Weighted clusters for the transverse-field Ising ferromagnet on a bond-depleted simple cubic lattice, J = (−1, −1, −1, −1), h = 3.5

Spins 1/2 with Pauli matrices X, Y, Z sit on an infinite simple cubic lattice with 2/9 of its bonds removed. Its 3D cell has six sites (A1, A2, B, C1, C2, D), and B(−1,0,0) is B shifted by (−1,0,0) cells. Each cell's 14 bonds form four symmetry classes:
class 1, J₁ = −1: A1–B, A1–B(−1,0,0), A2–B(0,0,1), A2–B(−1,0,1) (making one-dimensional strands)
class 2, J₂ = −1: A1–C2, A1–C2(−1,0,0), A2–C1, A2–C1(1,0,0) (making chains)
class 3, J₃ = −1: A1–C1, A1–C1(0,1,0), A2–C2, A2–C2(0,−1,0) (making chains)
class 4, J₄ = −1: B–D, B–D(0,−1,0) (making chains)
H = Σ J ZᵢZⱼ − h Σ Xᵢ counts each bond once, with h = 3.5. Bound the ground-state energy per site, e.

Bounds are rounded outwards (lower ones down, upper ones up). Unless stated otherwise, gaps and percentages come from the printed numbers.

Let z₁, z₂, z₃, z₄ be the means of ⟨ZZ⟩ over each class and x(A), x(B), x(C), x(D) those of ⟨X⟩ over each letter's sites. Then e = −(2/3)z₁ − (2/3)z₂ − (2/3)z₃ − (1/3)z₄ − (7/6)x(A) − (7/12)x(B) − (7/6)x(C) − (7/12)x(D). A site's X term anticommutes with its half of its bonds, of norm 3 at an A site, 3 at a B site, 2 at a C site and 1 at a D site. Their squares add, so e ≥ −(1/3)√(3.5² + 3²) − (1/6)√(3.5² + 3²) − (1/3)√(3.5² + 2²) − (1/6)√(3.5² + 1²) ≥ −4.2553.

Any state bounds e from above. These repeat a unit along the given cell vectors, perhaps with commuting or disjoint gates on top, so that interval arithmetic can evaluate them on the infinite lattice.
optimized unit | repeated by | e ≤
six unentangled spins | (1,0,0) (0,1,0) (0,0,1) | −3.7041
six spins with 14 commuting gates exp(−iθSᶻSᶻ), one a bond, in local axes | (1,0,0) (0,1,0) (0,0,1) | −3.7412
one 16-site, one 7-site and one 1-site cluster | (2,1,0) (1,0,1) (1,−1,−1) | −3.7248
one 12-site cluster joined by three 4-site gates | (2,0,0) (1,−1,−1) (0,1,0) | −3.7410

For Anderson's cluster bound, spread one cell's total couplings, −4 for z₁, −4 for z₂, −4 for z₃, −2 for z₄, −7 for x(A), −3.5 for x(B), −7 for x(C) and −3.5 for x(D), over the matching terms in a cluster, to make an operator W. Averaged over its symmetry copies, ⟨W⟩ = 6e in the ground state, so e ≥ λ/6 for its lowest eigenvalue λ. The weights can be tuned, and other terms added with weights that cancel over equivalent places, since neither changes that average. These are four of 26 clusters tried with tuned weights, each the best trade-off of bound and simplicity in its size range, except III, picked as a weaker contrast:
I, a class-1 bond with seven of its ten neighbours: A1, B, A1(1,0,0), C2, B(−1,0,0), C1, C1(0,1,0), D, D(0,−1,0)
II, a class-1 bond with nine of its ten neighbours: A1, B, A1(1,0,0), C2, B(−1,0,0), C1, C1(0,1,0), D, D(0,−1,0), A2(1,0,−1), C2(−1,0,0)
III, A1 with its six neighbours and four further sites: A1, B, B(−1,0,0), C1, C1(0,1,0), C2, C2(−1,0,0), D, D(−1,0,0), D(0,−1,0), D(−1,−1,0)
IV, a class-1 bond with nine of its ten neighbours and two further sites: A1, B, A1(1,0,0), C2, A2(0,0,−1), B(−1,0,0), C2(−1,0,0), C1, C1(0,1,0), D, D(0,−1,0), A2, A2(0,1,0)

The table has certified lower bounds on e, with the number of free weights in brackets. The gap is from a row's best bound to the best trial state's energy, relative to that energy's magnitude, 3.7412.
cluster | sites | bonds by class | equal weights | tuned weights | added pair terms | added three-site terms | gap | seconds
I | 9 | 3+2+2+2 | −3.9243 | −3.8458 (6) | −3.8423 (18) | −3.8421 (66) | 2.7% | 1
II | 11 | 4+3+2+2 | −3.9729 | −3.8172 (10) | −3.8117 (41) | not run | 1.9% | 3
III | 11 | 2+2+2+4 | −3.8390 | −3.8390 (1) | none free | none free | 2.6% | 0.5
IV | 13 | 5+5+4+2 | −3.9002 | −3.7952 (14) | −3.7855 (57) | not run | 1.2% | 28
On IV, tuned weights close 66% of the gap from −3.9002 and added pair terms 6.1%.

Number the sites of II from 1 to 11. Each row's terms share its weight evenly.
for | terms | equal weight | mean in a ground state of that W | tuned weight
z₁ | 1–2 | −1 | 0.512 | −2.1
z₁ | 1–5 | −1 | 0.368 | −1
z₁ | 2–3 | −1 | 0.401 | −0.5
z₁ | 2–10 | −1 | 0.285 | −0.4
z₂ | 1–4 | −4/3 | 0.535 | −2
z₂ | 1–11 | −4/3 | 0.458 | −1.4
z₂ | 3–4 | −4/3 | 0.432 | −0.6
z₃ | 1–6, 1–7 | −4 | 0.589 | −4
z₄ | 2–8, 2–9 | −2 | 0.339 | −2
x(A) | 1 | −7/3 | 0.552 | −6.6
x(A) | 3 | −7/3 | 0.856 | −0.4
x(A) | 10 | −7/3 | 0.956 | 0
x(B) | 2 | −1.75 | 0.729 | −3
x(B) | 5 | −1.75 | 0.922 | −0.5
x(C) | 4 | −1.75 | 0.782 | −2.5
x(C) | 6, 7 | −3.5 | 0.787 | −3.4
x(C) | 11 | −1.75 | 0.877 | −1.1
x(D) | 8, 9 | −3.5 | 0.935 | −3.5
Equal weights let x(A) be 0.552 on site 1 but 0.956 on the equivalent site 10. Tuning gives these two terms the weights −6.6 and 0, and both means become 0.775 in a mixture of the tuned W's lowest states. With these rounded weights, interval Cholesky factorization proves W ≥ −22.9030, so e ≥ −3.8172.

That optimum still tells apart operators that the lattice makes equivalent. Added terms equalize the sets (a) and (b) in turn, each the best of up to four tried, using two of the 31 further free weights.
set | added terms | mean beforehand | weight
(a) | Z₂Z₄ | 0.284 | −0.2
(a) | Z₅Z₁₁ | 0.340 | 0.2
(b) | Z₂Z₆, Z₂Z₇ | 0.289 | −0.3
(b) | Z₅Z₆, Z₅Z₇ | 0.328 | 0.3
The 18 earlier weights are now −1.9, −1.2, −0.5, −0.4, −2, −1.4, −0.6, −4, −2, −6.6, −0.4, 0, −3.2, −0.3, −2.8, −3.4, −0.8, −3.5. With this rounding, W ≥ −22.8926, so e ≥ −3.8155, a gain of 0.0017. With unrounded weights, the two steps bring 53% and 47% of the gain. The table's −3.8117 comes from a separate certificate, with all 41 free weights tuned to seven decimals.

The best lower bound is the table's entry for IV with added pair terms, whose certificate isn't printed. So −3.7855 ≤ e ≤ −3.7412, which is 0.0371 to 0.0814 below the unentangled state's −3.7041. Quantum Monte Carlo on 1152 sites at temperature 1/10 gives an uncertified −3.7445 ± 0.0011, 93% of the way from the lower bound to the upper.
uncertified mean | optimum of cluster IV | best trial state | difference × coefficient in e
z₁ | 0.4173 | 0.4929 | −0.0504
z₂ | 0.3819 | 0.4539 | −0.0480
z₃ | 0.3898 | 0.4539 | −0.0427
z₄ | 0.2753 | 0.2881 | −0.0043
x(A) | 0.7753 | 0.7034 | 0.0839
x(B) | 0.7914 | 0.7292 | 0.0363
x(C) | 0.8410 | 0.7904 | 0.0590
x(D) | 0.9492 | 0.9315 | 0.0103
The last column adds up to 0.0441, which differs from cluster IV's gap of 0.0443 owing to rounding.

Retuning cluster II, without added terms, at other values of h gives these bounds, beside some of its uncertified means:
h | e ≥ | x(A) | x(B) | x(C) | x(D)
0.5 | −2.3645 | 0.08 | 0.09 | 0.12 | 0.24
1.5 | −2.6081 | 0.26 | 0.28 | 0.37 | 0.62
2.5 | −3.0853 | 0.50 | 0.53 | 0.62 | 0.84
4.5 | −4.7135 | 0.90 | 0.92 | 0.95 | 0.98
5.5 | −5.6635 | 0.94 | 0.96 | 0.98 | 0.99
7.5 | −7.6132 | 0.97 | 0.98 | 0.99 | 1.00
Used as a trial state at another h, the original ground state has energy e + (−(1/3)x(A) − (1/6)x(B) − (1/3)x(C) − (1/6)x(D))(h − 3.5), which can't be below that row's bound. Since e ≤ −3.7412, h = 5.5 gives (1/3)x(A) + (1/6)x(B) + (1/3)x(C) + (1/6)x(D) ≤ (−5.6635 + 3.7412)/(−2) ≤ 0.962 and h = 2.5 gives (1/3)x(A) + (1/6)x(B) + (1/3)x(C) + (1/6)x(D) ≥ (−3.0853 + 3.7412)/1 ≥ 0.655.